Three particles on a line with contact forces, of masses 3, 2 and 3

In the 1D continuum (ħ = 1), three particles with masses 3, 2 and 3 have
H = p₁²/6 + p₂²/4 + p₃²/6 − δ(x₁₂) − 3δ(x₁₃) − 2δ(x₂₃).
E is the bottom of the spectrum at zero total momentum, with no exchange symmetry imposed. Here xᵢⱼ = xᵢ − xⱼ.

Final and intermediate bounds are rounded outwards (lower ones down, upper ones up). Percentage gaps come from the printed bounds.

1. Pairs. If the momentum k is conjugate to a separation x, the lowest level of ak² − gδ(x) is −g²/(4a). A sum of such terms is at least the sum of their minima, and repulsions can be dropped. If each particle splits its kinetic energy equally among its pairs, they get a = 5/24, 1/6, 5/24, and E ≥ −(1/(5/24) + 9/(1/6) + 4/(5/24))/4 = −19.5.

2. Better shares. Each of these momenta is conjugate to its pair's separation, and is squared using p₁ + p₂ + p₃ = 0:
k₁₂ = p₁/4 − 3p₂/4, k₁₂² = p₁²/4 + 3p₂²/4 − 3p₃²/16
k₁₃ = 0.6p₁ − 0.4p₃, k₁₃² = 0.6p₁² − 0.24p₂² + 0.4p₃²
k₂₃ = 3p₂/4 − p₃/4, k₂₃² = −3p₁²/16 + 3p₂²/4 + p₃²/4
The kinetic energy is at least 0.146k₁₂² + 0.306k₁₃² + 0.285k₂₃², term by term:
p₁²: (1/4)·0.146 + 0.6·0.306 − (3/16)·0.285 ≤ 1/6
p₂²: (3/4)·0.146 − 0.24·0.306 + (3/4)·0.285 ≤ 1/4
p₃²: −(3/16)·0.146 + 0.4·0.306 + (1/4)·0.285 ≤ 1/6
So E ≥ −(1/0.146 + 9/0.306 + 4/0.285)/4 ≥ −12.58.

3. Local energy. The kinks of ψ = exp(−0.3(4|x₁₂| + 15|x₁₃| + 8|x₂₃|)) cancel every δ. With the particles in a given order, ψ decays along each gap at a rate that sums the coefficients across it. Let Q = Σ (change of rate at a particle)²/(its mass). With rates in units of 0.3, Hψ/ψ = −0.045Q. Up to symmetry the orders are
123: rates 19, 23; Q = 19²/3 + 4²/2 + 23²/3 = 914/3
132: rates 19, 12; Q = 19²/3 + 7²/3 + 12²/2 = 626/3
213: rates 12, 23; Q = 12²/2 + 11²/3 + 23²/3 = 866/3
By Barta's inequality the worst order, 123, gives E ≥ −0.045·(914/3) = −13.71.

4. The same ψ as a trial state. An order's weight is its relative multiplicity (1 unless marked) over the product of its rates:
Σ weights = 1/437 + 1/228 + 1/276 = 9/874 ≤ 0.010298,
Σ weights·Q = (914/3)/437 + (626/3)/228 + (866/3)/276 = 3485/1311 ≥ 2.6582,
so E ≤ −0.045·2.6582/0.010298 ≤ −11.61.

Result: −12.58 ≤ E ≤ −11.61. Relative to the trial state's total binding, 11.61, the gaps are 68.0% (equal shares), 8.4% (tuned shares) and 18.1% (local energy). Orders equivalent to 123 hold 22.2% of ψ², and those equivalent to 132, with the largest weight, hold 42.6%.

The same argument bounds each pair of fragments. Their largest Q add up to one of these values, each shown for one split:
23 and 1: 8²/2 + 8²/3 = 160/3
13 and 2: 15²/3 + 15²/3 = 150
12 and 3: 4²/3 + 4²/2 = 40/3
So the break-up threshold is at least −0.045·150 = −6.75, and the cluster is bound by at least 4.86.

Second case. Three particles with masses 3, 3 and 2 have
H = p₁²/6 + p₂²/6 + p₃²/4 − δ(x₁₂) − 2δ(x₁₃) − 3δ(x₂₃).

1. Pairs. If each particle splits its kinetic energy equally among its pairs, they get a = 1/6, 5/24, 5/24, and E ≥ −(1/(1/6) + 4/(5/24) + 9/(5/24))/4 = −17.1.

2. Better shares. Each of these momenta is conjugate to its pair's separation, and is squared using p₁ + p₂ + p₃ = 0:
k₁₂ = 0.6p₁ − 0.4p₂, k₁₂² = 0.6p₁² + 0.4p₂² − 0.24p₃²
k₁₃ = 0.6p₁ − 0.4p₃, k₁₃² = 0.6p₁² − 0.24p₂² + 0.4p₃²
k₂₃ = p₂/2 − p₃/2, k₂₃² = −p₁²/4 + p₂²/2 + p₃²/2
The kinetic energy is at least 0.146k₁₂² + 0.276k₁₃² + 0.349k₂₃², term by term:
p₁²: 0.6·0.146 + 0.6·0.276 − (1/4)·0.349 ≤ 1/6
p₂²: 0.4·0.146 − 0.24·0.276 + (1/2)·0.349 ≤ 1/6
p₃²: −0.24·0.146 + 0.4·0.276 + (1/2)·0.349 ≤ 1/4
So E ≥ −(1/0.146 + 4/0.276 + 9/0.349)/4 ≥ −11.79.

3. Local energy. The kinks of ψ = exp(−0.3(5|x₁₂| + 8|x₁₃| + 12|x₂₃|)) cancel every δ. With rates in units of 0.3, Hψ/ψ = −0.045Q. Up to symmetry the orders are
123: rates 13, 20; Q = 13²/3 + 7²/3 + 20²/2 = 818/3
132: rates 13, 17; Q = 13²/3 + 4²/2 + 17²/3 = 482/3
213: rates 17, 20; Q = 17²/3 + 3²/3 + 20²/2 = 898/3
By Barta's inequality the worst order, 213, gives E ≥ −0.045·(898/3) = −13.47.

4. The same ψ as a trial state.
Σ weights = 1/260 + 1/221 + 1/340 = 5/442 ≤ 0.011313,
Σ weights·Q = (818/3)/260 + (482/3)/221 + (898/3)/340 = 587/221 ≥ 2.6561,
so E ≤ −0.045·2.6561/0.011313 ≤ −10.56.

Result: −11.79 ≤ E ≤ −10.56. Relative to the trial state's total binding, 10.56, the gaps are 61.9% (equal shares), 11.6% (tuned shares) and 27.6% (local energy). Orders equivalent to 213 hold 26.0% of ψ², and those equivalent to 132, with the largest weight, hold 40.0%.

The same argument bounds each pair of fragments. Their largest Q add up to one of these values, each shown for one split:
23 and 1: 12²/3 + 12²/2 = 120
13 and 2: 8²/3 + 8²/2 = 160/3
12 and 3: 5²/3 + 5²/3 = 50/3
So the break-up threshold is at least −0.045·120 = −5.4, and the cluster is bound by at least 5.16.